Ground-state bootstrap of a circuit of four Josephson junctions on three islands

Superconducting islands 1, 2 and 3 and the ground, 0, are joined by the junctions 1–0 (two pairs at a time), 1–2 (area 0.5), 1–3 (area 0.5, flux phase π) and 3–0 (area 0.5). A junction of the default area, 1, has capacitance C and Josephson energy 4, in units of e²/2C. A further capacitance 2C joins 2–3. H = 4nᵀc⁻¹n + V, where c is the capacitance matrix in units of C, nⱼ = −i ∂/∂φⱼ counts Cooper pairs, with no cut-off, and
  V = −2 cos φ₃ − 4 cos 2φ₁ + 2 cos(φ₁ − φ₃) − 2 cos(φ₁ − φ₂).
Bound the ground energy E₀ on both sides.

Bounds, including derived ones, are rounded outwards (lower ones down, upper ones up). Gaps and growth factors come from the printed numbers.

Here c = [2, −0.5, −0.5; −0.5, 2.5, −2; −0.5, −2, 3], so the charging energy is (112n₁² + 160n₁n₂ + 144n₁n₃ + 184n₂² + 272n₂n₃ + 152n₃²)/37. The ground state is invariant under (φ₁, φ₂, φ₃) → (−φ₁, −φ₂, −φ₃). For an angle θ, write i[H, θ] = 2κm with [θ, m] = i, and V′ = i[m, V]. The stationarity of m sin tθ is the recursion 2κt⟨m cos tθ m⟩ = ⟨V′ sin tθ⟩ − ½κt³⟨cos tθ⟩. For instance, at t = 1:
  θ = 2φ₁: κ = 448/37, m = (14n₁ + 10n₂ + 9n₃)/28, V′ = (9 sin φ₃ + 56 sin 2φ₁ − 5 sin(φ₁ − φ₃) + 4 sin(φ₁ − φ₂))/14
    ⟨m cos θ m⟩ = (2072 − 6272⟨cos 2φ₁⟩ + 148⟨cos(φ₁ + φ₂)⟩ − 185⟨cos(φ₁ + φ₃)⟩ − 333⟨cos(2φ₁ + φ₃)⟩ + 333⟨cos(2φ₁ − φ₃)⟩ − 2072⟨cos 4φ₁⟩ + 185⟨cos(3φ₁ − φ₃)⟩ − 148⟨cos(3φ₁ − φ₂)⟩)/25088
  θ = φ₁ − φ₃: κ = 120/37, m = (5n₁ − 7n₂ − 10n₃)/15, V′ = (−20 sin φ₃ + 40 sin 2φ₁ − 30 sin(φ₁ − φ₃) + 24 sin(φ₁ − φ₂))/15
    ⟨m cos θ m⟩ = (−555 + 370⟨cos φ₁⟩ + 740⟨cos(φ₁ + φ₃)⟩ − 900⟨cos(φ₁ − φ₃)⟩ + 444⟨cos(φ₂ − φ₃)⟩ − 370⟨cos(φ₁ − 2φ₃)⟩ − 740⟨cos(3φ₁ − φ₃)⟩ + 555⟨cos(2φ₁ − 2φ₃)⟩ − 444⟨cos(2φ₁ − φ₂ − φ₃)⟩)/3600

For a real periodic F, H is the local energy ε = (H exp F)/exp F plus a positive form in the operators ∂ⱼ − ∂ⱼF. Take
  F = 0.3 cos φ₃ + 0.25 cos 2φ₁ − 0.3 cos(φ₁ − φ₃) + 0.31 cos(φ₁ − φ₂)
  ∂₁F = −0.5 sin 2φ₁ + 0.3 sin(φ₁ − φ₃) − 0.31 sin(φ₁ − φ₂)
  ∂₂F = 0.31 sin(φ₁ − φ₂)
  ∂₃F = −0.3 sin φ₃ − 0.3 sin(φ₁ − φ₃)
  ε = (−81937 + 18000 cos φ₁ − 71000 cos φ₃ − 90000 cos 2φ₁ − 12400 cos(φ₁ + φ₂) + 15000 cos(φ₁ + φ₃) + 95000 cos(φ₁ − φ₃) − 79600 cos(φ₁ − φ₂) + 22320 cos(φ₂ − φ₃) + 17100 cos 2φ₃ + 27000 cos(2φ₁ + φ₃) − 27000 cos(2φ₁ − φ₃) − 18000 cos(φ₁ − 2φ₃) − 14880 cos(φ₁ − φ₂ + φ₃) + 14880 cos(φ₁ − φ₂ − φ₃) + 35000 cos 4φ₁ − 15000 cos(3φ₁ − φ₃) + 12400 cos(3φ₁ − φ₂) + 13500 cos(2φ₁ − 2φ₃) − 22320 cos(2φ₁ − φ₂ − φ₃) + 16337 cos(2φ₁ − 2φ₂))/92500
A sum of squares proves ε ≥ −4.2, so E₀ ≥ −4.2.

At level L, an operator O combines products of up to L of V's exponentials, and of up to L − 1 with one nⱼ. Every state has ⟨O†O⟩ ≥ 0, and the ground state is stationary and has ⟨O†[H, O]⟩ ≥ 0 too. The least and greatest ⟨H⟩ that they allow bound E₀, by exactly checked semidefinite duals. The gap is from the lower bound to the best trial energy, relative to the energy gained from V, −E₀ ≈ 2.47.

L | operators | lower, from ⟨O†O⟩ alone | lower | upper | gap | seconds
1 | 12 | −3.88 | −3.27 | none | 0.33 | 0.07
2 | 68 | −2.564 | −2.502 | 2.99 | 0.014 | 12

Trial states give E₀ ≤ −1.58 (a product state) and E₀ ≤ −2.467 (all |nⱼ| ≤ 9). With constraints left out at level 2:

restriction | lower | distance from the best trial energy grows by
no exponential multiplies an nⱼ | −2.63 | ×4.7
only multiples of one term's angle | −2.62 | ×4.4
no product of two exponentials | −2.71 | ×6.9

The constraints bound other means too. The last two columns are uncertified.

mean of | certified at level 2, with ⟨H⟩ ≤ the trial energy | an optimum of ⟨O†O⟩ ≥ 0 at level 1 | product state
cos 2φ₁ | [0.335, 0.416] | 0.47 | 0.40
cos(φ₁ − φ₂) | [0.47, 0.59] | 0.60 | 0.19
cos(φ₁ − φ₃) | [−0.674, −0.575] | −0.68 | −0.40
cos φ₃ | [0.50, 0.63] | 0.65 | 0.57

O = −0.1 sin φ₃ − 0.9 sin(φ₁ − φ₃) − sin(φ₁ − φ₂) has zero mean, ⟨O[H, O]⟩ ≤ 2.215 and ⟨O²⟩ ≥ 0.48, so E₁ − E₀ ≤ 4.615 (diagonalization gives 1.842). The harmonic approximation min V + ½Σω, with min V ≈ −10 and ω ≈ 2.12, 5.66, 10.22, gives −1, which is provably too high.